Boundary terms in a cluster bound for the ionic Hubbard model on the tetragonal lattice of chains at n = 3/2

Spin-½ electrons move on an infinite three-dimensional lattice with sites A and B in each cell. Each cell's bonds, with the far end's cell offset in brackets, are of two types:
  α (chains): A–B, B–A(0,1,1), with t = 1
  β (between chains): B–A(1,0,0), B–A(0,1,0), B–A(0,0,1), A–B(1,−1,−1), with t = 0.8
Each site has six bonds.

  H = −Σ_bonds t T_ij + Σ_sites [U d_i + ε n_i],

with T_ij = Σ_σ (c†_iσ c_jσ + h.c.), n_i = n_i↑ + n_i↓ and d_i = n_i↑ n_i↓. Here U = 5; ε = −0.5 on A; ε = 0.5 on B. There are n = 3/2 electrons per site, or 3 per cell, and e is the ground-state energy per site.

Take the cluster A011 B011 A022 B100 A111 B111, with sites numbered 1 to 6 in that order. Sites are named by position, so B100 is site B of cell (1,0,0). Which equalities between the means of equivalent operators raise its lower bound on e most, starting from equal weights?

Bounds are rounded outwards (lower ones down, upper ones up). Gaps and percentages come from the printed numbers.

Averaging a ground state over the lattice's symmetries keeps its energy and gives equivalent terms equal means. So if a cluster operator h has the same total coefficient, for each type of term, as one cell of H − μ Σ n_i, then 2e − 3μ = ⟨h⟩, which is at least the lowest level λ of h over all sectors of particle number and Sᶻ. Each bound has its own best μ, and a cluster's means refer to a mixture of the lowest states of h with the right density. The cluster has the bonds α 12 23 45 56, β 14 25 36. Equal weights give
  h = −0.5(T_12 + T_23 + T_45 + T_56) − (16/15)(T_14 + T_25 + T_36) + (5/3)(d_1 + d_2 + d_3 + d_4 + d_5 + d_6) − (1/6)(n_1 + n_3 + n_5) + (1/6)(n_2 + n_4 + n_6) − μ[(1/3)(n_1 + n_2 + n_3 + n_4 + n_5 + n_6)],
and e ≥ 0.3710 at μ ≈ 6.65. The largest sector has 400 states. Some of the means that should agree are (uncertified)
  d_2 0.497, d_4 0.468.

Upper bounds come from trial states. Uncorrelated sites, filled at random so as to minimize just the on-site terms, have energy 2.25. A Hartree–Fock state in a doubled cell (local spins up to 0.21, hardly any net spin) gives e ≤ 1.4147. Separate rods holding 2/3 of the bonds, in matrix-product states of bond dimension 50, give e ≤ 1.5581. A gap is the distance from a lower bound to 1.4147, relative to the energy 2.25 − 1.4147 = 0.8353 gained over the uncorrelated sites.

If operators F and G are equivalent in the lattice, a multiple of F − G may be added to h, and the best one forces ⟨F⟩ = ⟨G⟩. Below, operators are averaged over the permutations generated by (1 3)(4 6). We write X_ij = Σ_σ (c†_iσ c_jσ + h.c.) n_i,−σ and Y_ij = Σ_σ (c†_iσ c_jσ + h.c.)(n_i,−σ − n_j,−σ)². For the five types of operator whose means disagree most, among simple ones on up to three orbitals, imposing just the most violated relation gives
  Y_25 − Y_14, with mean 0.125: e ≥ 0.3749;
  n_1 n_2 n_5 − n_1 n_4 n_5, with mean 0.094: e ≥ 0.3715;
  n_5 d_2 − n_1 d_4, with mean 0.084: e ≥ 0.3724;
  X_41 − X_25, with mean 0.068: e ≥ 0.3744;
  d_2 d_5 − d_1 d_4, with mean 0.066: e ≥ 0.3750.
Each step below makes such trials and keeps the best, reoptimizing all coefficients. An arrow is a translation, and ~ another symmetry.
step | F | G | their sites | ⟨F⟩, ⟨G⟩ before | both after | lower bound | its rise as a share of the starting gap
1 | d_2 d_5 | d_1 d_4 | B011 A111 ~ A011 B100 | 0.195, 0.129 | 0.153 | 0.3750 | 0.4%
2 | Y_25 | Y_14 | B011 A111 ~ A011 B100 | 0.444, 0.216 | 0.311 | 0.3968 | 2.1%
3 | X_21 | X_45 | B011 A011 ~ B100 A111 | 0.517, 0.503 | 0.511 | 0.3970 | 0.02%
4 | n_1 n_2 n_5 | n_1 n_4 n_5 | A011 B011 A111 ~ A011 B100 A111 | 3.150, 3.107 | 3.133 | 0.3975 | 0.05%

Steps 1, 2, 3 and 4 bring in operators that h did not contain. Rounded to three decimals, the final certificate, at μ = 7.194, adds to h
  0.548(d_2 d_5 − d_1 d_4) + 0.394(Y_25 − Y_14) + 0.129(X_21 − X_45) + 0.046(n_1 n_2 n_5 − n_1 n_4 n_5).
With 0, 1, 2, … electrons the lowest levels are about 0.00, −4.18, −8.10, −11.48, −14.71, −17.11, −18.89, −20.20, −20.787, −20.787, −20.780, −20.14, −18.78. The proved minimum gives e ≥ [−20.7870 + 7.194 × 3]/2 = 0.3975.

Optimizing the weights of H's terms imposes 6 relations and gives 0.3969. Whole families, with S_i the spin at i, P_ij = c†_i↑ c†_i↓ c_j↓ c_j↑ + h.c., S_ij = ½ c†_i σ c_j + h.c. (σ being the Pauli matrices) and R_kij = c†_k↑ c†_k↓ (c_i↓ c_j↑ + c_j↓ c_i↑) + h.c., add to that:
family | more relations | lower bound | share of that gap closed
+ X_ij | 6 | 0.3980 | 0.1%
+ n_k T_ij | 6 | 0.3980 | 0.1%
+ S_k·S_ij | 6 | 0.3980 | 0.1%
+ R_kij | 6 | 0.3980 | 0.1%
+ n_i d_j | 6 | 0.3979 | 0.1%
+ d_k S_i·S_j | 6 | 0.3978 | 0.1%
+ d_k T_ij | 6 | 0.3978 | 0.1%
+ n_k S_i·S_j | 6 | 0.3978 | 0.1%
+ n_k n_i n_j | 2 | 0.3977 | 0.1%
+ Y_ij | 2 | 0.3977 | 0.1%
+ d_i d_j | 2 | 0.3976 | 0.1%
+ n_i n_j | 2 | 0.3976 | 0.1%
+ S_i·S_j | 2 | 0.3976 | 0.1%
+ the families on up to two orbitals together | 22 | 0.3980 | 0.1%
+ the families on up to three orbitals together | 60 | 0.3980 | 0.1%
The first eight families' largest mismatches at the optimized weights are X_42 −0.535 against X_24 −0.545; n_2 T_15 −1.019 against n_4 T_15 −1.026; S_4·S_15 −0.133 against S_2·S_15 −0.140; R_214 −0.080 against R_425 −0.094; n_5 d_2 0.626 against n_1 d_4 0.617; d_5 S_1·S_4 −0.057 against d_1 S_2·S_5 −0.063; d_2 T_15 −0.416 against d_4 T_15 −0.422; n_5 S_1·S_4 −0.130 against n_1 S_2·S_5 −0.144.
The family P_ij, with two relations, gains next to nothing alone and has no row. The last row took 0.2 s from a warm start, and the four chosen relations reach 98% of its gain over their starting point.

The gap 1.0167 of the best bound splits among the terms of H by the difference of their uncertified means:
term | coefficient per site | mean in the bound | in the best trial state | part of the gap
d_i on A | 2.5 | 0.5746 | 0.6505 | 0.1898
n_i on A | −0.25 | 1.5499 | 1.6164 | −0.0166
d_i on B | 2.5 | 0.4838 | 0.4334 | −0.1260
n_i on B | 0.25 | 1.4501 | 1.3836 | −0.0166
T_ij on α bonds | −1 | 0.6549 | 0.5615 | 0.0934
T_ij on β bonds | −1.6 | 0.9800 | 0.4222 | 0.8925
These approximate parts add up to 1.0165.

Result: 0.3980 ≤ e ≤ 1.4147, a gap of 122%. The lower bound comes from adding the family X_ij, by a separate certificate that is not shown.